Magnetization steps of spins 1/2 on an octahedron with a bridging site beside each edge

All 18 sites have spin s = 1/2. H = Σ J Sᵢ·Sⱼ over 36 bonds:
J = 2 on 1–7, 1–8, 1–9, 1–10, 2–7, 2–11, 2–12, 2–13, 3–8, 3–11, 3–14, 3–15, 4–9, 4–14, 4–16, 4–17, 5–10, 5–12, 5–16, 5–18, 6–13, 6–15, 6–17, 6–18
J = 1 on 1–2, 1–3, 1–4, 1–5, 2–3, 2–5, 2–6, 3–4, 3–6, 4–5, 4–6, 5–6
Bound the lowest energy E(S) of each total spin. With M the total Sᶻ, which M are provably the ground state's in H − hM?

Bounds on E(S) are rounded outwards (lower ones down, upper ones up), and the largest ε is rounded up. Gaps, steps and percentages come from the printed numbers.

The polarized state has E(9) = 12×0.25 + 24×0.5 = 15. A magnon Σ uᵢS⁻ᵢ lowers this by ε if εuᵢ = Σⱼ J sⱼ(uᵢ − uⱼ). Here Σⱼ J sⱼ is 6 on {1…6} and 2 on {7…18}, which leads to ε(ε − 2)⁶(ε − 6)(ε² − 8ε + 8)³(ε² − 9ε + 12)² = 0. The largest ε is the top root of ε² − 9ε + 12, just under 7.3723 (2-fold). Magnons are bosons whose hard cores and SᶻSᶻ repulsion (J > 0) only raise the energy, so E(9 − k) ≥ 15 − 7.3723k, and ε is the saturation field.

For S = 5, split H − 3M into solvable pieces and their symmetry images, whose minima add up to a lower bound. S(A) sums the spins on the sites A, and a ⊗ b → c gives the sizes of two spins and of their sum. M′ is a piece's own M:
  0.5 S₁·S(7,8) − 0.75M′ is least at 1/2 ⊗ 1 → 1/2: 0.5×(−1) − 0.75×(1/2) = −0.875 [24 images]
  0.5 S(1,2,7)² is least at spin 1/2: 0.5×0.75 = 0.375 [12 images]
Bonds in several pieces get their full J: 1 + 2×0.5 = 2 on 1–7 (and bonds equivalent by symmetry). The pieces' fields total 4×0.75 = 3 on every site. Subtract the squares' s(s+1) terms, 13.5. The sum is −24×0.875 + 12×0.375 − 13.5 = −30, so at M = S, E(S) ≥ −30 + 3S.

A moment bound minimizes ⟨H⟩ requiring only ⟨O†O⟩ ≥ 0 for spin polynomials O of a given degree (at degree 3, scalars and vectors on connected sites), and that S² acts as S(S+1) in the moments used. From degree 2 it also uses two facts about a sector's lowest state: ⟨[H, Sᵢ·Sⱼ×Sₖ]⟩ = 0, and ⟨[O, [H, O]]⟩ ≥ 0 for O = Σ c Sᵢ·Sⱼ. At S = 5 the sizes are 9 (<0.1 s), 258 (0.4 s) and 1263 (4 s) moments. Certified bounds on E(S), with the pieces retuned for each S:
S | multiplets | magnons ≥ | pieces ≥ | degree 1 ≥ | degree 2 ≥ | degree 3 ≥ | trial ≤
8 | 17 | 7.627 | 6.750 | −18.138 | 7.486 | 7.627 | 7.628
7 | 135 | 0.255 | −1.500 | −22.398 | 0.651 | 0.890 | 0.899
6 | 663 | −7.117 | −8.829 | −25.376 | −5.138 | −4.705 | −4.608
5 | 2244 | −14.490 | −15.000 | −26.901 | −9.864 | −9.405 | −9.241
4 | 5508 | −21.862 | −18.000 | −26.670 | −13.484 | −12.840 | −12.561
3 | 9996 | −29.234 | −18.000 | −26.203 | −15.767 | −15.586 | −15.529
2 | 13,260 | −36.607 | −18.000 | −25.834 | −15.448 | −15.128 | −14.632
1 | 11,934 | −43.979 | −18.000 | −25.583 | −15.124 | −14.725 | −14.148
0 | 4862 | −51.351 | −18.000 | −25.456 | −14.847 | −14.367 | −14.021

Relative to the spectrum's width, about 15 + 15.529 = 30.529, the worst gaps to the trial energies are 122% for magnons (at S = 0), 19% for pieces (at S = 5), 84% for degree 1 (at S = 8), 3.2% for degree 2 (at S = 1) and 1.9% for degree 3 (at S = 1).

M = S is lowest wherever its trial energy − hS is below the lower bound − hS′ of every other spin S′. That proves these steps below saturation:
  M = 3 between h = 0 and −12.84 + 15.529 = 2.689
  M = 4 between h = −12.561 + 15.586 = 3.025 and −9.405 + 12.561 = 3.156
  M = 5 between h = −9.241 + 12.84 = 3.599 and −4.705 + 9.241 = 4.536
  M = 6 between h = −4.608 + 9.405 = 4.797 and 0.89 + 4.608 = 5.498
  M = 7 between h = 0.899 + 4.705 = 5.604 and 7.627 − 0.899 = 6.728
  M = 8 between h = 7.628 − 0.89 = 6.738 and 15 − 7.628 = 7.372
The widest of these, at 1/3 of the full M, spans 36% of the saturation field. With the upper and lower bounds swapped, the same test shows that S = 0, 1 and 2 are never lowest at any h ≥ 0.